Choosing moments to bound the energy of a seven-site cluster with 12 bonds in the Hubbard model

The seven sites have one orbital each, and the 12 bonds are 1–2–3–4–5–6, 1–4, 1–5, 1–6, 2–4, 2–5, 3–5 and 5–7. The Hamiltonian is H = −t Σ hᵢⱼ + U Σ nᵢ↑nᵢ↓, where hᵢⱼ = Σσ (c†ᵢσ cⱼσ + h.c.) hops along a bond. Here t = 1 and U = 2, so energies are in units of t.

E₀ is the lowest energy of this finite lattice model with seven electrons. Which of 10 families of constraints raise a lower bound on it most cheaply?

Bounds are rounded outwards (lower ones down, upper ones up), and in the table of candidates, shares between 1.5% and 2% are rounded down. Unless stated otherwise, gaps and percentages come from the printed numbers.

The one-electron levels are −3.9235, −0.8129, −0.3824, 0.5018, 1, 1.7534 and 1.8636, so seven free electrons leave an open shell, with one in the orbital at 0.5018, at a total of −9.74. With the interaction, the best determinant found gives E₀ ≤ −6.154, and a Lanczos vector of spin 1/2 over 1225 determinants gives E₀ ≤ −6.511. Their difference, 0.357, serves as the correlation energy.

A ground state chosen with total Sᶻ = ½ makes the matrix ⟨A†B⟩ positive semidefinite for A, B in any list of operators, and has ⟨A†(Σnᵢ − 7)⟩ = ⟨A†(Sᶻ − ½)⟩ = 0, so the least ⟨H⟩ under these conditions is a lower bound. The first list has 1, cᵢσ, nᵢ, nᵢ↑nᵢ↓, cᵢ↑cᵢ↓, the spins Sᵢ and their adjoints. Averaging over the symmetry (2↔4) leaves 223 unknown moments, and the bound is −9.198. No state has the optimal moments found. They make site 5 empty, single and double with probabilities p₀ = 0.000, p₁ = 1.000 and p₂ = 0.000, for which Cauchy–Schwarz limits √(⟨h₁₅⟩² + ⟨h₂₅⟩² + ⟨h₃₅⟩² + ⟨h₄₅⟩² + ⟨h₅₆⟩² + ⟨h₅₇⟩²) to √(8p₁)(√p₀ + √p₂) = 0.00, yet they have √(0.360² + 0.241² + 0.785² + 0.241² + 0.934² + 1.505²) = 2.00.

At site 3 the equations of motion are
  [c₃↑, H] = −c₂↑ − c₄↑ − c₅↑ + 2n₃↓c₃↑,
  [n₃↓c₃↑, H] = 2n₃↓c₃↑ − (n₃↓c₂↑ − S⁻₃c₂↓ + c†₂↓c₃↑c₃↓) − (n₃↓c₄↑ − S⁻₃c₄↓ + c†₄↓c₃↑c₃↓) − (n₃↓c₅↑ − S⁻₃c₅↓ + c†₅↓c₃↑c₃↓).
They suggest some of these 10 candidates, each taken together with adjoints, spin-rotated images and i ↔ j:
- Hubbard operators: nᵢ↓cᵢ↑ on the 7 sites
- hops: Σσ c†ᵢσ cⱼσ on the 12 bonds
- triplet pairs: cᵢ↑cⱼ↑ on the 12 bonds
- spin-dressed electrons: Sᶻᵢcⱼ↑ + S⁻ᵢcⱼ↓ on the 12 bonds
- pair-dressed holes: c†ⱼ↓cᵢ↑cᵢ↓ on the 12 bonds
- electron triples: cᵢ↑cᵢ↓cⱼ↑ on the 12 bonds
- assisted hops: Σσ (nᵢ,−σ − ½)c†ᵢσ cⱼσ on the 12 bonds
- distant spin dressings: Sᶻᵢcₖ↑ + S⁻ᵢcₖ↓ on the 9 pairs i, k two bonds apart
- distant pairs: cᵢσ cₖσ′ on the 9 pairs i, k two bonds apart
- two-site density matrices: ρ ⪰ 0 on the 12 bonds

Each round tries every candidate left. The table gives the share of the remaining gap that it closes, and in brackets the moments that it adds. Of those that close at least 2% and a third of the round's largest share, the best per added moment is kept. A row ends when its family is kept. We stop after six rounds. Figures for sets whose bounds aren't printed use unrounded values.

candidate | round 1 | round 2 | round 3 | round 4 | round 5 | round 6
Hubbard operators | 81% (94)
hops | 40% (233) | 0.2% (199) | 5% (136) | 2% (104) | 15% (56) | 10% (56)
triplet pairs | 1.9% (163) | 0% (146) | <0.1% (146) | 0% (146) | 8% (68) | 5% (68)
spin-dressed electrons | <0.1% (509) | 66% (580)
pair-dressed holes | 38% (407) | 19% (523) | 25% (770) | 22% (1012)
electron triples | 0% (457) | 0% (421) | 0.3% (373) | 0.3% (373) | 21% (80) | 14% (80)
assisted hops | 43% (612) | 6% (553) | 1% (499) | 1% (451) | 5% (358) | 1% (358)
distant spin dressings | <0.1% (348) | 21% (408) | 58% (790)
distant pairs | 15% (230) | 0% (202) | 3% (202) | 0% (156) | 0% (114) | 0% (114)
two-site density matrices | 38% (52) | 11% (0) | 1.8% (0) | 1% (0) | 9% (0)

round | added | moments | largest block | seconds for the kept set | E₀ ≥ | gap/correlation energy
1 | Hubbard operators | 317 | 17 | 0.1 | −7.019 | 142%
2 | spin-dressed electrons | 897 | 29 | 0.6 | −6.684 | 48%
3 | distant spin dressings | 1687 | 43 | 2.8 | −6.584 | 20%
4 | pair-dressed holes | 2699 | 60 | 10 | −6.568 | 16%
5 | two-site density matrices | 2699 | 60 | 12 | −6.563 | 15%
6 | hops | 2755 | 60 | 11 | −6.558 | 13%

The spin-dressed electrons work together with the Hubbard operators: they raise the bound by under 0.001 in round 1, but by 0.335 in round 2. Once the Hubbard operators are in, the gain from assisted hops falls from 1.149 to 0.029. Leaving one family out of the final set multiplies its gap by 6.4 (Hubbard operators), 5.1 (spin-dressed electrons), 2.3 (distant spin dressings), 1.52 (pair-dressed holes), 1.03 (two-site density matrices) and 1.11 (hops).

Here are some uncertified moments of the optima found, beside the symmetry-averaged trial state's. Spin correlations are left out where the energy needn't fix them yet.

moment | round 1 | round 2 | round 6 | trial state
⟨n₁⟩ | 0.985 | 1.004 | 1.030 | 1.041
⟨n₂⟩ | 0.952 | 0.862 | 0.790 | 0.752
⟨n₃⟩ | 1.019 | 1.040 | 1.082 | 1.109
⟨n₅⟩ | 0.914 | 0.949 | 0.955 | 0.957
⟨n₆⟩ | 1.074 | 1.091 | 1.127 | 1.148
⟨n₁↑n₁↓⟩ | 0.144 | 0.175 | 0.200 | 0.214
⟨n₂↑n₂↓⟩ | 0.080 | 0.104 | 0.092 | 0.088
⟨n₃↑n₃↓⟩ | 0.118 | 0.153 | 0.184 | 0.203
⟨n₅↑n₅↓⟩ | 0.130 | 0.169 | 0.172 | 0.176
⟨n₆↑n₆↓⟩ | 0.164 | 0.195 | 0.234 | 0.256
⟨h₁₂⟩ | 0.670 | 0.708 | 0.678 | 0.678
⟨h₁₅⟩ | 0.490 | 0.428 | 0.389 | 0.380
⟨h₁₆⟩ | 1.105 | 1.142 | 1.195 | 1.210
⟨h₂₃⟩ | 0.759 | 0.706 | 0.649 | 0.612
⟨h₂₄⟩ | 0.765 | 0.978 | 1.248 | 1.399
⟨S₁·S₂⟩ | – | −0.075 | −0.049 | −0.048
⟨S₁·S₅⟩ | – | −0.007 | 0.006 | 0.003
⟨S₁·S₆⟩ | – | −0.219 | −0.222 | −0.214
⟨S₂·S₃⟩ | – | −0.120 | −0.061 | −0.035

The mean occupations per one-electron orbital, each rounded on its own, are:

level | round 1 | round 2 | round 6 | trial state
−3.9235 | 1.993 | 1.978 | 1.977 | 1.975
−0.8129 | 1.886 | 1.889 | 1.905 | 1.919
−0.3824 | 1.612 | 1.798 | 1.840 | 1.867
0.5018 | 0.818 | 0.848 | 0.948 | 1.021
1.0000 | 0.569 | 0.373 | 0.166 | 0.052
1.7534 | 0.059 | 0.046 | 0.088 | 0.093
1.8636 | 0.063 | 0.067 | 0.076 | 0.072

With the multipliers checked in interval arithmetic, the families kept give −6.558 ≤ E₀ ≤ −6.511. For other values of U, here is the bracket with the first list and Hubbard operators, and the share of it that one more family closes.

U | −8 | −2 | 1 | 4 | 8 | 16
E₀ ≤ | −29.183 | −13.855 | −7.986 | −4.479 | −2.663 | −1.438
E₀ ≥ | −30.278 | −14.113 | −8.100 | −5.634 | −4.036 | −2.519
hops | 0% | 0% | 0% | 0% | 0% | 0%
triplet pairs | 0% | 0% | 0% | 0% | 0% | 0%
spin-dressed electrons | 15% | 34% | 64% | 64% | 78% | 88%
pair-dressed holes | 31% | 36% | 26% | 8% | 6% | 5%
electron triples | 0% | 0% | 0% | 0% | 0.1% | 4%
assisted hops | 5% | 3% | 0.2% | 10% | 25% | 46%
distant spin dressings | 7% | 18% | 30% | 13% | 9% | 6%
distant pairs | 0% | 0% | 0% | 0% | 0% | 0%
two-site density matrices | 16% | 18% | 10% | 11% | 16% | 25%